Barta's bound for the XY model on a polyhedron of 8 triangles, 3 quadrilaterals and 6 pentagons

For 18 spins 1/2, H = Σ (−SᵢˣSⱼˣ − SᵢʸSⱼʸ) over 33 bonds: the path 1–2–…–18, 1–5, 1–6, 2–9, 2–12, 3–9, 3–11, 4–7, 5–7, 6–8, 10–12, 10–15, 11–18, 13–17, 14–16, 14–17, 16–18. Bound the lowest energy E with total Sᶻ = 0, and the step from E to the lowest energy with Sᶻ = 1.

Bounds are rounded outwards (lower ones down, upper ones up) unless marked “about”, and the stars' minima are rounded down. Errors and the step's range come from the printed bounds.

Every exchange element is −1/2, though the graph has odd loops, so E ≥ min Hψ/ψ for any ψ > 0 on the 48,620 configurations with 9 spins down. If a counts antiparallel bonds, ψ = 1 has Hψ/ψ = −0.5a. As a is at most 25 and averages 33×2×9×9/(18×17) = 297/17, −12.5 ≤ E ≤ −8.735.

Take ψ = tᵃ with t = 1.12. Exchanging an antiparallel bond's spins adds −½t^(the change in a) to the diagonal energy. The worst configuration at each a:
a | configurations | down spins of the worst | Hψ/ψ
25 | 30 | {2,4,5,8,10,11,13,14,16} | −½(2 + 8t⁻¹ + 4t⁻² + 6t⁻³ + 4t⁻⁴ + t⁻⁶) ≥ −9.826
24 | 204 | {1,2,4,8,10,11,13,14,16} | −½(2t + 1 + 8t⁻¹ + 5t⁻² + 5t⁻³ + 3t⁻⁴) ≥ −9.918
23 | 744 | {1,4,5,8,9,11,12,14,16} | −½(4 + 12t⁻¹ + 7t⁻²) ≥ −10.148
22 | 1824 | {1,3,6,7,9,11,13,14,16} | −½(3t + 6 + 8t⁻¹ + 3t⁻² + 2t⁻³) ≥ −10.159
21 | 3344 | {1,3,4,6,8,11,12,14,16} | −½(2t² + 2t + 6 + 10t⁻¹ + t⁻²) ≥ −10.238
20 | 5076 | {2,3,5,6,7,11,12,14,16} | −½(4t² + 4t + 2 + 10t⁻¹) ≥ −10.214
19 | 6570 | {1,3,4,6,8,11,13,14,15} | −½(4t² + 7t + 4 + 4t⁻¹) ≥ −10.215
18 | 7156 | {1,3,4,6,10,11,13,14,15} | −½(2t³ + 5t² + 4t + 3 + 3t⁻¹ + t⁻²) ≥ −10.019
17 | 6984 | {1,3,5,6,10,11,13,14,15} | −½(4t³ + 5t² + 2t + 4 + 2t⁻¹) ≥ −9.959
16 | 5880 | {1,3,4,5,9,10,13,14,15} | −½(3t³ + 7t² + 3t + 2 + t⁻¹) ≥ −9.625
15 | 4196 | {1,2,3,4,8,9,14,16,17} | −½(3t⁶ + 12t) ≥ −9.681
14 | 3024 | {5,6,7,10…15} | −½(2t⁶ + t⁴ + 3t³ + 2t² + 6t) ≥ −9.483
13 | 1872 | {4,5,7,10…15} | −½(2t⁶ + 6t³ + 5t²) ≥ −9.325
12 | 676 | {1,2,6,8,9,10,12,13,15} | −½(4t⁴ + 4t³ + 2t² + 2t) ≥ −8.332
11 | 528 | {4…8,10,11,12,13} | −½(t⁶ + 8t³ + 2t²) ≥ −7.862
10 | 300 | {1,2,3,5,9…13} | −½(3t⁵ + 4t³ + t² + 1 + t⁻¹) ≥ −7.027
9 | 138 | {1,2,3,4,9…13} | −½(3t⁵ + 4t³ + 2t) ≥ −6.574
8 | 60 | {1…5,9,10,11,12} | −½(4t⁵ + 2t³ + 2t²) ≥ −6.185
7 | 12 | {1,2,4…10} | −½(3t² + 2t + 2) ≥ −4.002
3 | 2 | {1…9} | −½(3t⁶) ≥ −2.961
So E ≥ −10.238. Raising t worsens the row a = 19, and lowering it a = 21. Numerically, those values of a hold 16% and 17% of the true state's weight.

For comparison, a star of d bonds with Sᶻ = m has its lowest level at −Δ/4 − ½√((d+1)²/4 + (Δ² − 1)m²) if |m| ≤ (d − 1)/2, where Δ = 0 is the zz coupling. Its polarized states, at Δd/4, lie higher. H is half the sum of the stars of 3 and 4 bonds around every site, with the minima −4/4 and −½√(2.5² − 1×0.5²), so E ≥ ½(−6×1 − 12×1.225) = −10.35.

The eigenvector certifies −9.46467 ≤ E ≤ −9.46466. Barta's and Rayleigh's bounds, each optimized, with parameters counted after symmetry and errors relative to that upper end:
  tᵃ (1 parameter, 0.1 s): −10.234 (8.1%) and −9.322 (1.5%)
  a factor per bond (5 parameters, 0.1 s): −10.119 (6.9%) and −9.343 (1.3%)
  + pairs at distance 2 (11 parameters, 0.3 s): −9.673 (2.2%) and −9.443 (0.23%)
  + all pairs (18 parameters, 0.4 s): −9.594 (1.4%) and −9.4627 (0.021%)
Rayleigh's best t is about 1.182, and at its unrounded value Barta's bound is about −11.2.

With 8 spins down, such functions give [−9.51, −9.3431]. So by them alone the step lies between −9.51 + 9.4627 = −0.0473 and −9.3431 + 9.594 = 0.2509, which doesn't even show its sign. That sector's eigenvector certifies [−9.34563, −9.34562], and the two eigenvectors narrow the difference to [0.11903, 0.11905].